Bazley's bounds for two particles in a two-dimensional trap, with van der Waals repulsion

Two particles in ℝ² have H = ½(p₁² + p₂² + r₁² + r₂²) + V in oscillator units, with V = 800/r⁶ at distance r. E is the lowest level with relative angular momentum 4 (as for bosons) and an unexcited centre of mass.

Bounds are rounded outwards (lower ones down, upper ones up). Gaps come from the printed numbers.

Write the state as f(r) times the free r⁴ exp(−r²/4). On f, H = 6 + K + V, and means ⟨…⟩ have the weight r⁹ exp(−r²/2). Here Krᵏ = k rᵏ − k(k + 8) rᵏ⁻², so Kr² = −20 + 2r². ⟨Krᵏ⟩ = 0 gives ⟨r⁻⁶⟩ = 1/192, ⟨r⁻⁴⟩ = 1/48, ⟨r⁻²⟩ = 1/8, ⟨r²⟩ = 10, ⟨r⁴⟩ = 120, ⟨r⁶⟩ = 1680, ⟨r⁸⟩ = 26880 and ⟨r¹⁰⟩ = 483840.

K has eigenfunctions f₀ = 1 and f₁ = 1 − (1/10)r², at 0 and 2, and ⟨f₁²⟩ = ⟨1 − (1/5)r² + (1/100)r⁴⟩ = 1 − 2 + 6/5 = 1/5. If P projects on the first n, Schwarz's inequality gives Bazley's V ≥ P(PV⁻¹P)⁻¹P. K plus this smaller operator is an n × n matrix with all other levels untouched, so its levels are lower bounds. V⁻¹ = r⁶/800 needs
⟨f₀|r⁶|f₀⟩ = ⟨r⁶⟩ = 1680
⟨f₀|r⁶|f₁⟩ = ⟨r⁶ − (1/10)r⁸⟩ = 1680 − 2688 = −1008
⟨f₁|r⁶|f₁⟩ = ⟨r⁶ − (1/5)r⁸ + (1/100)r¹⁰⟩ = 1680 − 5376 + 24192/5 = 5712/5.
Normalized, V⁻¹ ≈ [[2.100, −2.817], [−2.817, 7.140]], which is inverted before rounding.
n = 1 gives the level 800/1680 ≈ 0.476 < 2, so E − 6 ≥ 0.476.
For n = 2, inverting and adding K gives [[1.0119, 0.3993], [0.3993, 2.2976]], with lowest eigenvalue 1.65475 − √(0.64285² + 0.3993²) ≈ 0.898 < 4, so E − 6 ≥ 0.897.

From above, ⟨1/r⁶ − (1/10)/r⁴⟩ = 1/192 − 1/480 = 1/320 and ⟨1/r⁶ − (1/5)/r⁴ + (1/100)/r²⟩ = 1/192 − 1/240 + 1/800 = 11/4800 give the Ritz matrix [[4.1667, 5.5902], [5.5902, 11.1667]], with lowest eigenvalue 7.6667 − √(3.5² + 5.5902²) ≈ 1.071. Here are the bounds on E − 6, with gaps relative to V's shift of this level, about 1.04.
n | lower | upper | gap
1 | 0.476 | 4.167 | 355%
2 | 0.897 | 1.072 | 17%
4 | 1.036 | 1.062 | 2.5%
8 | 1.0396 | 1.0434 | 0.37%
16 | 1.04281 | 1.04294 | 0.013%
32 | 1.0428655 | 1.0428682 | 0.00026%
Inner projections and Rayleigh–Ritz on 24 powers of r, odd ones included (0.23 s), give 1.042866556 ≤ E − 6 ≤ 1.042866647. Altogether 7.042866556 ≤ E ≤ 7.042866647.